Do 4dπ and 4fδ cross in LiHe⁴⁺?

An electron in ℝ³ has H = −½Δ − 3/r_A − 2/r_B in atomic units, with A and B fixed R apart. In ξ = (r_A+r_B)/R and η = (r_B−r_A)/R, the level 4dπ has axial angular momentum m = 1, one node in ξ and one node in η, and 4fδ has m = 2, no node in ξ and one node in η (the names are those of the united atom). Are their energies E(R) ever equal?

Bounds are rounded outwards (lower ones down, upper ones up). The column "apart by at least" and the percentage come from the printed bounds.

4dπ starts from charge 5's 4d as −25/32 − 0.02232R². 3pπ and 4dπ never cross, so at large R they end at −1/2 (n = 3 on A) and −9/32 (n = 4 on A), 4dπ with parabolic numbers n₁ = 1, n₂ = 1. There it is about −9/32 − 2/R.
4fδ starts from charge 5's 4f as −25/32. 3dδ and 4fδ never cross, so at large R they end at −1/2 (n = 3 on A) and −9/32 (n = 4 on A), 4fδ with parabolic numbers n₁ = 0, n₂ = 1. There it is about −9/32 − 2/R − 4/R².
These series put 4dπ lower at small R and 4fδ lower at large R.

With E = −2p²/R², 2r_Ar_B(H−E) is the sum of X = −∂(ξ²−1)∂ + m²/(ξ²−1) + p²(ξ²−1) − 5Rξ on ξ > 1 and Y = −∂(1−η²)∂ + m²/(1−η²) + p²(1−η²) − Rη on |η| < 1. 4dπ pairs X's second eigenvalue α with Y's second β, and 4fδ the lowest with the second. As α + β grows with p and vanishes at the level, a level is above a trial energy exactly when its α + β > 0 there. On Laguerre and Legendre series, X and Y are diagonal plus a sum of squares. Dropping the squares beyond a cut gives exact floors under α and β, and zeroing the coefficients beyond it gives ceilings.
At R = 2 and p = 1.25, 4dπ has α ≤ −6.99 and β ≤ 6.96, so α + β ≤ −0.03; 4fδ has α ≥ −12.91 and β ≥ 13.04, so α + β ≥ 0.13. So 4dπ < −2(1.25/2)² < 4fδ.
At R = 3 and p = 1.84, 4dπ has α ≥ −8.0 and β ≥ 8.1, so α + β ≥ 0.1; 4fδ has α ≤ −14.37 and β ≤ 14.27, so α + β ≤ −0.1. So 4fδ < −2(1.84/3)² < 4dπ.
Hence they cross between 2 and 3. At 3, cuts at N Laguerre and L Legendre terms give:
N | L | 4fδ | 4dπ | apart by at least | time
3 | 3 | [−0.869, −0.755] | [−0.814, −0.740] | overlap | 6 ms
3 | 5 | [−0.7574, −0.7571] | [−0.7461, −0.7436] | 0.011 | 5 ms
4 | 5 | [−0.7574, −0.7571] | [−0.7452, −0.7447] | 0.0119 | 5 ms
4 | 7 | [−0.7572, −0.7571] | [−0.7448, −0.7447] | 0.0123 | 6 ms

Bisecting [2, 3], with cuts that enclose each level to 1/30 of their difference before rounding:
R | 4dπ | 4fδ | lower | N, L (each the larger of the two levels')
2.5 | [−0.76622, −0.76619] | [−0.76709, −0.76708] | 4fδ | 4, 6
2.2 | [−0.7775, −0.7773] | [−0.7718, −0.7717] | 4dπ | 4, 5
2.4 | [−0.7702, −0.7700] | [−0.7688, −0.7687] | 4dπ | 4, 6
2.45 | [−0.76818, −0.76817] | [−0.76794, −0.76793] | 4dπ | 5, 6
2.48 | [−0.76700, −0.76699] | [−0.76744, −0.76743] | 4fδ | 5, 6
2.46 | [−0.767783, −0.767781] | [−0.767771, −0.767770] | 4dπ | 6, 7
2.47 | [−0.76740, −0.76738] | [−0.76761, −0.76760] | 4fδ | 5, 6
2.465 | [−0.767589, −0.767585] | [−0.767687, −0.767685] | 4fδ | 5, 6
A crossing lies in [2.46, 2.465], a range of 0.20%. The product RE falls as R grows, by the virial theorem, so the energy there is between 2.465×(−0.76759)/2.46 ≥ −0.7692 and 2.46×(−0.76778)/2.465 ≤ −0.7662, using long cuts for 4dπ's floor at 2.465 and its ceiling at 2.46.

There, uncertified, 4dπ has kinetic energy 0.671, ⟨ξ⟩ = 2.32 and ⟨η⟩ = −0.09 in its eigenfunctions of X and Y, and 4fδ has 0.726, 2.60 and −0.01, so the slopes differ by 0.055/2.46 ≈ 0.022.

Since RE falls, on a stretch [x, y] the difference 4dπ − 4fδ is at least (y × 4dπ's floor at y − x × 4fδ's ceiling at x)/y:
on [5.41, 6], (5.41×0.683 − 6×0.607)/6 ≥ 0.00883;
on [4.96, 5.41], (4.96×0.699 − 5.41×0.632)/5.41 ≥ 0.00885;
on [4.61, 4.96], (4.61×0.71 − 4.96×0.652)/4.96 ≥ 0.00789;
on [4.33, 4.61], (4.33×0.72 − 4.61×0.669)/4.61 ≥ 0.00726;
on [4.1, 4.33], (4.1×0.727 − 4.33×0.682)/4.33 ≥ 0.00638;
on [3.91, 4.1], (3.91×0.733 − 4.1×0.693)/4.1 ≥ 0.00603;
on [3.75, 3.91], (3.75×0.737 − 3.91×0.702)/3.91 ≥ 0.00484;
on [3, 3.01], (3×0.757 − 3.01×0.745)/3.01 ≥ 0.00948.
With 9 more such stretches, not shown, that excludes a crossing from 3 to 6.